Spin-3/2 Ising model on the two-layer bcc(110) film, with J₁, J₁′, h and D

The infinite two-layer bcc(110) film consists of the integer points (x, y, z) with z = 0 or 1 and x + y + z even, with metric R² = x² + 2y² + 2z². Each site has a doubled spin S = ±1 or ±3, and H = Σ J SᵢSⱼ + Σ D Sᵢ² − Σ h Sᵢ, counting each pair once, with couplings labelled by symmetry class.

class | R² | example | pairs per site
1 | 3 | (0,0,0) to (1,1,0), Δz = 0 | 2
1′ | 3 | (0,0,0) to (1,0,1), Δz = ±1 | 1

Bound the ground-state energy per site, E₀, for (J₁, J₁′, h, D) = (8, −5, 95, 10), (2, 1, 2, 2) and (−3, −1, 1, 2).

With spatial averages M = ⟨S⟩, Q = ⟨S²⟩ and C = ⟨SᵢSⱼ⟩, the energy per site is E = 2J₁C₁ + J₁′C₁′ − hM + DQ. An inequality that holds in every state of a small cluster can be averaged over all the cluster's symmetry images. That makes it a linear constraint on these moments in any configuration, periodic or not. Below, a, b, c, … are the values on a cluster's sites, in order, and brackets give the classes of their pairs. Each step adds a constraint that the last optimum violates, and minimizes E again. The steps were picked from a wider search, with the final certificate known.

For (8, −5, 95, 10), E = −95M + 10Q + 16C₁ − 5C₁′. Term by term, E ≥ −464 at the moments (M, Q, C₁, C₁′) = (3, 1, −9, 9).
On the site a (0,0,0), ⟨(a−2)²⟩ = 4 − 4M + Q ≥ 1, as the sum is odd, so L₁ = 3 − 4M + Q ≥ 0. It was −8 at the last optimum; now linear programming gives E ≥ −384 at (3, 9, −9, 9).
On (0,0,0), (1,1,0) [in class 1], (a+b−3)² ≥ 1 gives L₂ = 4 − 6M + Q + C₁ ≥ 0. It was −14; now E ≥ −487/3 at (2/3, 9, −9, 9).
On the sites of L₂, (a+b−1)² ≥ 1 gives L₃ = −2M + Q + C₁ ≥ 0. It was −4/3; now E ≥ −162 at (1, 9, −7, 9).
On the sites of L₂, −3a − 3b + ab ≥ −9 in all 4² states, so L₄ = 9 − 6M + C₁ ≥ 0. It was −4; now E ≥ −138 at (1, 5, −3, 9).
On (0,0,0), (1,0,1) [in class 1′], (a−b+1)² ≥ 1 gives L₅ = Q − C₁′ ≥ 0. It was −4; now E ≥ −118 at (1, 5, −3, 5).
The certificate is E + 118 = (19/4)L₂ + (1/4)L₃ + 11L₄ + 5L₅, in which no term is negative. From above, a search of periodic cells suggests S = +3 where y ≡ 0 mod 2; otherwise S = −1 (4-site cell). Per cell SᵢSⱼ sums to −24 over 8 and 20 over 4 pairs, which matches the optimum, so E₀ = −118.
Relative to the ordering energy (a uniformly random configuration’s energy minus this one’s), 50 + 118 = 168, the gap went 206%, 158%, 26%, 26%, 12%, 0, and dropping one constraint reopens it to 5.7% (L₂), 0.60% (L₃), 26% (L₄) or 12% (L₅). For general couplings the multipliers are (4J₁′ + h + 4D − 12J₁)/4 on L₂, (12J₁ − h)/4 on L₃, 2J₁ − J₁′ − D on L₄ and −J₁′ on L₅. Varying D alone, the proof holds for 21/4 ≤ D ≤ 21. Below 21/4 the structure is beaten by S = −3 where y ≡ 0 mod 2; otherwise S = +3 (4-site cell), with moments (0, 9, −9, 9).

For (2, 1, 2, 2), E = −2M + 2Q + 4C₁ + C₁′. With L₁ to L₅, E ≥ −33 at (−3, 3, −9, −9).
On the sites of L₅, (a+b+1)² ≥ 1 gives L₆ = 2M + Q + C₁′ ≥ 0. It was −12; now E ≥ −27 at (0, 9, −9, −9).
The certificate is E + 27 = (3/2)L₃ + (1/2)L₆ + (5/2)(9 + C₁) + (1/2)(9 + C₁′). Take S = −3 where x ≡ 0 mod 2; otherwise S = +3 (4-site cell). Per cell SᵢSⱼ sums to −72 over 8 and −36 over 4 pairs, which matches the optimum, so E₀ = −27.
Relative to the ordering energy, 10 + 27 = 37, the gap went 16%, 0, and dropping one constraint reopens it to 14% (L₃) or 16% (L₆). The simpler choice of S = −3 where z ≡ 0 mod 2; otherwise S = +3 (2-site cell) has moments (0, 9, 9, −9), so the certificate's nonzero terms are L₃ = 18 and 9 + C₁ = 18, and it lies (3/2)·18 + (5/2)·18 = 72 above the lower bound.

For (−3, −1, 1, 2), E = −M + 2Q − 6C₁ − C₁′. With L₁ to L₆, E ≥ −54 at (1, 1, 9, 1).
On the sites of L₂, (a−b+1)² ≥ 1 gives L₇ = Q − C₁ ≥ 0. It was −8; now E ≥ −48 at (3, 9, 9, 9).
The certificate is E + 48 = L₅ + L₇ + (3 − M) + 5(9 − C₁). Take S = +3 everywhere. Per cell SᵢSⱼ sums to 36 over 4 and 18 over 2 pairs, which matches the optimum, so E₀ = −48.
Relative to the ordering energy, 10 + 48 = 58, the gap went 10%, 0, and dropping one constraint reopens it to 10% (L₇). Dropping just L₅ costs nothing. As C₁′ = 9 − L₅ + L₇ − (9 − C₁), and C₁′ ≤ 9 always, any configuration within ε of E₀ has 9 − ε ≤ C₁′ ≤ 9.

The searches whose results were kept took 0.2 s.